Exactly solvable pieces for the spin-1 Heisenberg model on the square-kagome lattice with centred triangles, J = (1, 1/3, 1/2, 1)

Spins 1 sit on the infinite square-kagome lattice with centred triangles. Its 2D cell has ten sites (A1, A2, B1 to B4, C1 to C4), and B3(0,−1) is B3 shifted by (0,−1) cells. Each cell's 24 bonds form four symmetry classes:
class 1, J₁ = 1: A1–B1, A1–B2, A1–B3(0,−1), A1–B4(0,−1), A2–B1(1,0), A2–B2, A2–B3, A2–B4(1,0) (making a connected net)
class 2, J₂ = 1/3: B1–B2, B1–B4, B2–B3, B3–B4 (making squares)
class 3, J₃ = 1/2: A1–C1, A1–C2(0,−1), A2–C3(1,0), A2–C4 (spokes, making three-site paths)
class 4, J₄ = 1: B1–C1, B1–C3, B2–C1, B2–C4, B3–C2, B3–C4, B4–C2, B4–C3 (spokes, making octagons)
H = Σ J Sᵢ·Sⱼ counts each bond once, with ħ = 1. Bound the ground-state energy per site, e.

Decimal bounds are rounded outwards (lower ones down, upper ones up). Gaps and percentages come from the printed numbers.

Let cₖ be the mean of ⟨S·S⟩ over class k. The classes have 4/5, 2/5, 2/5 and 4/5 bonds per site, so e = (4/5)c₁ + (2/15)c₂ + (1/5)c₃ + (4/5)c₄. An operator inequality on a small piece, averaged over its symmetry copies, constrains c₁, c₂, c₃ and c₄ in any state. Minimizing e under such constraints gives a lower bound. A piece's sites are numbered as listed, and a sum of spins shares its letter with its quantum number.

Single bonds allow −2 ≤ c₁, c₂, c₃, c₄ ≤ 1, so e ≥ −58/15, with the optimum c = (−2, −2, −2, −2).

Stars.
(a) On the three-arm star {C1, A1, B1, B2}, K = S₂+S₃+S₄ and T = S₁+K give S₁·K = (1/2)T(T+1) − (1/2)K(K+1) − 1, with minimum −4 at (K, T) = (3, 2) (next −3 at (2, 1), then −2 at (1, 0)). Its bonds 1–2 (class 3) and 1–3, 1–4 (class 4) give c₃ + 2c₄ ≥ −4, which the last optimum's −6 violates.
(b) On the four-arm star {B1, A1, C1, C3, A2(−1,0)}, K = S₂+S₃+S₄+S₅ and T = S₁+K give S₁·K = (1/2)T(T+1) − (1/2)K(K+1) − 1, with minimum −5 at (K, T) = (4, 3) (next −4 at (3, 2), then −3 at (2, 1)). Its bonds 1–2, 1–5 (class 1) and 1–3, 1–4 (class 4) give 2c₁ + 2c₄ ≥ −5, which the last optimum's −8 violates.
(c) On the six-arm star {A1, B1, B2, C1, B3(0,−1), B4(0,−1), C2(0,−1)}, K = S₂+…+S₇ and T = S₁+K give S₁·K = (1/2)T(T+1) − (1/2)K(K+1) − 1, with minimum −7 at (K, T) = (6, 5) (next −6 at (5, 4), then −5 at (4, 3)). Its bonds 1–2, 1–3, 1–5, 1–6 (class 1) and 1–4, 1–7 (class 3) give 4c₁ + 2c₃ ≥ −7, which the last optimum's −12 violates.
(d) The six-arm star {B1, A1, B2, B4, C1, C3, A2(−1,0)} has the levels of (c). Its bonds 1–2, 1–7 (class 1), 1–3, 1–4 (class 2) and 1–5, 1–6 (class 4) give 2c₁ + 2c₂ + 2c₄ ≥ −7, which the last optimum's −12 violates.
By (a), (b), (c) and (d), e = (1/10)(c₃ + 2c₄) + (7/30)(2c₁ + 2c₄) + (1/20)(4c₁ + 2c₃) + (1/15)(2c₁ + 2c₂ + 2c₄) ≥ −2/5 − 7/6 − 7/20 − 7/15 = −143/60, now at c = (−9/8, −1, −5/4, −11/8).

Simplices.
(e) On the tetrahedron {A1, B1, B2, C1}, T = S₁+S₂+S₃+S₄ gives S₁·S₂ + S₁·S₃ + S₁·S₄ + S₂·S₃ + S₂·S₄ + S₃·S₄ = (1/2)T(T+1) − 4, with minimum −4 at T = 0 (next −3 at 1, then −1 at 2). Its bonds 1–2, 1–3 (class 1), 2–3 (class 2), 1–4 (class 3) and 2–4, 3–4 (class 4) give 2c₁ + c₂ + c₃ + 2c₄ ≥ −4, which the last optimum's −29/4 violates.
By c₂ ≤ 1, (b) and (e), e = (1/15)(−c₂) + (1/5)(2c₁ + 2c₄) + (1/5)(2c₁ + c₂ + c₃ + 2c₄) ≥ −1/15 − 1 − 4/5 = −28/15, now at c = (−1, 1, 0, −3/2).

Complete multipartite pieces gain nothing, as c = (−1, 1, 0, −3/2) still satisfies all 3 inequalities kept for these pieces, which aren't listed here.

Pieces with weighted inner bonds.
(f) On the bow tie {B1, A1, C1, C3, A2(−1,0)}, K = S₂+S₃, L = S₄+S₅, M = K+L and T = S₁+M give 2S₁·M + S₄·S₅ + S₂·S₃ = T(T+1) − M(M+1) + (1/2)L(L+1) + (1/2)K(K+1) − 6, with minimum −8 at (K, L, M, T) = (1, 1, 2, 1), (1, 2, 3, 2) and (2, 2, 4, 3) (next −7 at (0, 1, 1, 0) and (0, 2, 2, 1)), up to swapping like groups of sites. Its bonds 1–2, 1–5 (class 1), 2–3, 4–5 (class 3) and 1–3, 1–4 (class 4), counted with their weights, give 4c₁ + 2c₃ + 4c₄ ≥ −8, which the last optimum's −10 violates.
(g) On the 7-site piece {B1, A1, B2, C1, B4, C3, A2(−1,0)}, K = S₂+S₃+S₄, L = S₅+S₆+S₇, M = K+L and T = S₁+M give 2S₁·M + S₅·S₆ + S₅·S₇ + S₆·S₇ + S₂·S₃ + S₂·S₄ + S₃·S₄ = T(T+1) − M(M+1) + (1/2)L(L+1) + (1/2)K(K+1) − 8, with minimum −10 at (K, L, M, T) = (1, 1, 2, 1), (1, 2, 3, 2) and (2, 2, 4, 3) (next −9), up to swapping like groups of sites. Its four class-1, two class-2, two class-3 and four class-4 bonds, counted with their weights, give 6c₁ + 4c₂ + 2c₃ + 6c₄ ≥ −10, which the last optimum's −11 violates.
By (b), (f) and (g), e = (1/6)(2c₁ + 2c₄) + (1/15)(4c₁ + 2c₃ + 4c₄) + (1/30)(6c₁ + 4c₂ + 2c₃ + 6c₄) ≥ −5/6 − 8/15 − 1/3 = −17/10, now at c = (−17/16, 3/4, 1, −23/16).

Trial states give upper bounds.
Put B1, B2, B3 and B4 down and A1, A2, C1, C2, C3 and C4 up in every cell. Then 8 of 8, 0 of 4, 0 of 4 and 8 of 8 bonds are antiparallel, so c = (−1, 1, 1, −1) and e ≤ −19/15 < −1.2666.
On each antiparallel bond, with i up and j down, now apply exp(−2iθ SˣᵢSʸⱼ), and write s = sin θ, u = cos θ. These gates commute, and a partner of spin S shortens a site's mean spin by u^(2S). Summing 2S over a site's partners gives m = 8 (A1, A2, B1, B2, B3, B4) and 4 (C1, C2, C3, C4). With g = uᵐ⁻¹, a gated bond's ⟨S·S⟩ is multiplied by gᵢgⱼ + s(gᵢ + gⱼ), and any other's by u^(2S) for each partner that its ends don't share:
  c₁ = −u¹⁴ − 2su⁷
  c₂ = u⁸
  c₃ = u⁴
  c₄ = −u¹⁰ − su³ − su⁷
At s = 0.16, c ≈ (−1.12622, 0.90147, 0.94946, −1.17840) and e ≤ −1.5336.

Each row keeps the pieces above it, except in the last column. Gaps run from the exact fractions above to the −1.5336 of the gated state, relative to its magnitude.
pieces added | inequalities kept for these pieces (the strongest for each left side) | e ≥ | gap | e ≥ from these and single bonds
single bonds | 8 | −3.8667 | 152% | −3.8667
stars | 23 | −2.3834 | 55% | −2.3834
simplices | 4 | −1.8667 | 22% | −2.0667
complete multipartite pieces | 3 | −1.8667 | 22% | −2.9334
pieces with weighted inner bonds | 219 | −1.7000 | 11% | −1.7000
The last column also rests on:
  c₁ + c₂ + c₃ + c₄ ≥ −6, from equal weights on the square {A1, B1, B2, C1} (opposite corners first)
  2c₁ + 2c₄ ≥ −6, from equal weights on the square {A1, C1, B1, B2} (opposite corners first)
  for simplices, e = (4/15)(−c₂) + (1/5)(−c₃) + (2/5)(2c₁ + c₂ + c₃ + 2c₄) ≥ −4/15 − 1/5 − 8/5 = −31/15
  for complete multipartite pieces, e = (1/15)c₃ + (2/15)(c₁ + c₂ + c₃ + c₄) + (1/3)(2c₁ + 2c₄) ≥ −2/15 − 4/5 − 2 = −44/15
  for pieces with weighted inner bonds, e = (1/6)(−c₃) + (3/20)(4c₁ + 2c₃ + 4c₄) + (1/30)(6c₁ + 4c₂ + 2c₃ + 6c₄) ≥ −1/6 − 6/5 − 1/3 = −17/10
Of the inequalities kept in all rows together, 240 aren't printed above, as no bound in the table needs them.

So −1.7000 ≤ e ≤ −1.5336. The gated state leaves slack 0.3908 in (b), 0.6804 in (f) and 1.6771 in (g). Multiplied by 1/6, 1/15 and 1/30, that is 39%, 27% and 34% of the gap of 0.1664. With e ≤ −1.5336, single bonds and the lettered inequalities force c₁ ≤ 0.000; c₂ ≥ 0.334; c₃ ≥ 0.001; c₄ ≤ −0.111.

Varying J₄ alone also uses:
  c₂ + 4c₄ ≥ −5, from weights 2 (1–2, 1–3) and 1 (2–3) on the triangle {C1, B1, B2}
  8c₁ + 2c₂ ≥ −8, from weights 2 (1–2, 1–3, 1–4, 1–5) and 1 (2–3, 4–5) on the bow tie {A1, B1, B2, B3(0,−1), B4(0,−1)}
  8c₁ + 2c₂ + 4c₃ + 4c₄ ≥ −10, from weights 2 (1–2, 1–3, 1–4, 1–5, 1–6, 1–7) and 1 (2–3, 2–4, 3–4, 5–6, 5–7, 6–7) on the 7-site piece {A1, B1, B2, C1, B3(0,−1), B4(0,−1), C2(0,−1)}
  12c₁ + 2c₂ + 6c₃ + 4c₄ ≥ −15, from weights 3 (1–2, 1–3, 1–4, 1–5, 1–6, 1–7) and 1 (2–3, 2–4, 3–4, 5–6, 5–7, 6–7) on the 7-site piece {A1, B1, B2, C1, B3(0,−1), B4(0,−1), C2(0,−1)}
The bound is then a broken line:
J₄ | optimal c | e ≥
0 to 1/6 | (−5/4, 1, −1, 1) | −16/15 + (4/5)J₄
1/6 to 1/4 | (−5/4, 1, 0, −1/2) | −13/15 − (2/5)J₄
1/4 to 5/12 | (−5/4, 1, 1/2, −1) | −23/30 − (4/5)J₄
5/12 to 11/21 | (−7/6, 2/3, 2/3, −7/6) | −32/45 − (14/15)J₄
11/21 to 1 | (−19/16, 3/4, 1, −21/16) | −13/20 − (21/20)J₄
1 to 5/3 | (−17/16, 3/4, 1, −23/16) | −11/20 − (23/20)J₄
5/3 to 2 | (−1, 1, 1, −3/2) | −7/15 − (6/5)J₄